How much charge puts CH⁶⁺'s 3dδ level at −2?

An electron in ℝ³ has H = −½Δ − λ(6/r_A + 1/r_B) in atomic units, with A and B fixed 2 apart. 3dδ is the lowest level with axial angular momentum 2. We enclose the coupling λ at which its energy is −2.

Bounds are rounded outwards (lower ones down, upper ones up), and the denominator ⟨P·WP⟩ is rounded down. Gaps come from the printed bounds.

Put ξ = (r_A+r_B)/2, η = (r_B−r_A)/2 and ψ = (x+iy)²e^(−2ξ)P(ξ,η), with AB along z. Times 2r_Ar_B, the equation becomes LP = λWP, with W = 14ξ + 10η ≥ 4 and
LP = −(ξ²−1)(P_ξξ − 4P_ξ) − 6ξ(P_ξ − 2P) − (1−η²)(P_ηη − 4P) + 6ηP_η.
L is symmetric for the weight [(ξ²−1)(1−η²)]²e^(−4ξ), under which ξ and η are independent, with ⟨ξ⟩ = 235/124, ⟨ξ²⟩ = 953/248, ⟨η²⟩ = 1/7, ⟨η⁴⟩ = 1/21, ⟨η⁶⟩ = 5/231, ⟨η⁸⟩ = 5/429 and ⟨η¹⁰⟩ = 1/143.

λ is the lowest eigenvalue of this problem, and Temple's bound needs a floor ρ under the second. The values of 1/λ are the eigenvalues of the attraction relative to −½Δ + 2. For one charge Z they are (1/2)Z times 1/3 (once), 1/4, 1/5, …, from hydrogen's levels at m = 2. By Weyl's inequality, the sum's second is at most A's second plus B's first. So 1/λ₂ ≤ (3)(1/4) + (1/2)(1/3), and ρ = 12/11 will do. Adding the two top ones already gives λ ≥ 6/7.

L acts as
L(1) = 4 + 12ξ − 4η²,
L(η) = 10η + 12ξη − 4η³,
L(η²) = −2 + 18η² + 12ξη² − 4η⁴,
L(η³) = −6η + 28η³ + 12ξη³ − 4η⁵,
so P = 4 + 6η + 5η² + 2η³ has LP = 6 + 48ξ + 48η + 72ξη + 74η² + 60ξη² + 32η³ + 24ξη³ − 20η⁴ − 8η⁵ and WP = 56ξ + 40η + 84ξη + 60η² + 70ξη² + 50η³ + 28ξη³ + 20η⁴.
Then ⟨P·LP⟩/⟨P·WP⟩ ≈ 803.050/885.877, the mean, is between 0.9065 and 0.9066, so λ ≤ 0.9066. The residual f = LP − 0.91WP is
6 − 2.96ξ + 11.6η − 4.44ξη + 19.4η² − 3.7ξη² − 13.5η³ − 1.48ξη³ − 38.2η⁴ − 8η⁵.
Averaged over η, f² is about 57.48 − 56.18ξ + 16.03ξ², and its exact coefficients give ⟨f²⟩ ≤ 12.7. The variance is at most ⟨f²/W⟩/⟨P·WP⟩, and W ≥ 4 puts that under 12.7/(4×885.877) ≤ 0.00359. Temple's bound, mean − variance/(ρ − mean), is λ ≥ 0.9065 − 0.00359/(12/11 − 0.9066) ≥ 0.887.

Goerisch's device recovers what W ≥ 4 wastes: for any polynomial w, ⟨f²/W⟩ ≤ 2⟨fw⟩ − ⟨Ww²⟩ + ⟨(f−Ww)²⟩/4. From 3.18 at w = 0, the best w of degrees (0,1) in ξ and η gives 2.54 (λ ≥ 0.8909), (1,2) gives 1.35 (λ ≥ 0.8982), (1,4) gives 0.480 (λ ≥ 0.9035), (2,6) gives 0.408 (λ ≥ 0.9040) and (4,8) gives 0.396 (λ ≥ 0.9040).

At w = 0, dropping any term but the 4 from 4 + 6η + 5η² + 2η³ leaves only λ ≤ 0.975 without 6η, [0.470, 0.924] without 5η² and [0.838, 0.909] without 2η³.

Lehmann's method maximizes Temple's bound over all P of given degrees in ξ and η, still with ρ = 12/11. The small w has the same degrees as P, and the large w, which the gap refers to, one more in ξ and two more in η. Each row raises whichever degree turns out to help more.
degrees | λ ≥ (small w) | λ ≥ (large w) | λ ≤ | gap/λ | time
(0,0) | none | 0.740 | 0.987 | 27% | 1 ms
(0,1) | 0.771 | 0.882 | 0.921 | 4.3% | 2 ms
(0,2) | 0.8800 | 0.8999 | 0.9075 | 0.84% | 3 ms
(0,3) | 0.8979 | 0.9040 | 0.9059 | 0.21% | 4 ms
(1,3) | 0.90337 | 0.90472 | 0.90548 | 0.084% | 10 ms
(1,4) | 0.90496 | 0.90525 | 0.90537 | 0.013% | 20 ms
(2,4) | 0.905168 | 0.905304 | 0.905357 | 0.0059% | 40 ms
(2,5) | 0.9053220 | 0.9053442 | 0.9053520 | 0.00086% | 60 ms
(3,5) | 0.9053413 | 0.9053489 | 0.9053516 | 0.00030% | 0.1 s

By scaling, charges 6 and 1 at the distance 2λ have the energy (−2)/λ². By the virial theorem, distance times energy falls as they part, so CH⁶⁺ at 2 has 3dδ below (−2)/0.905352 ≤ −2.209.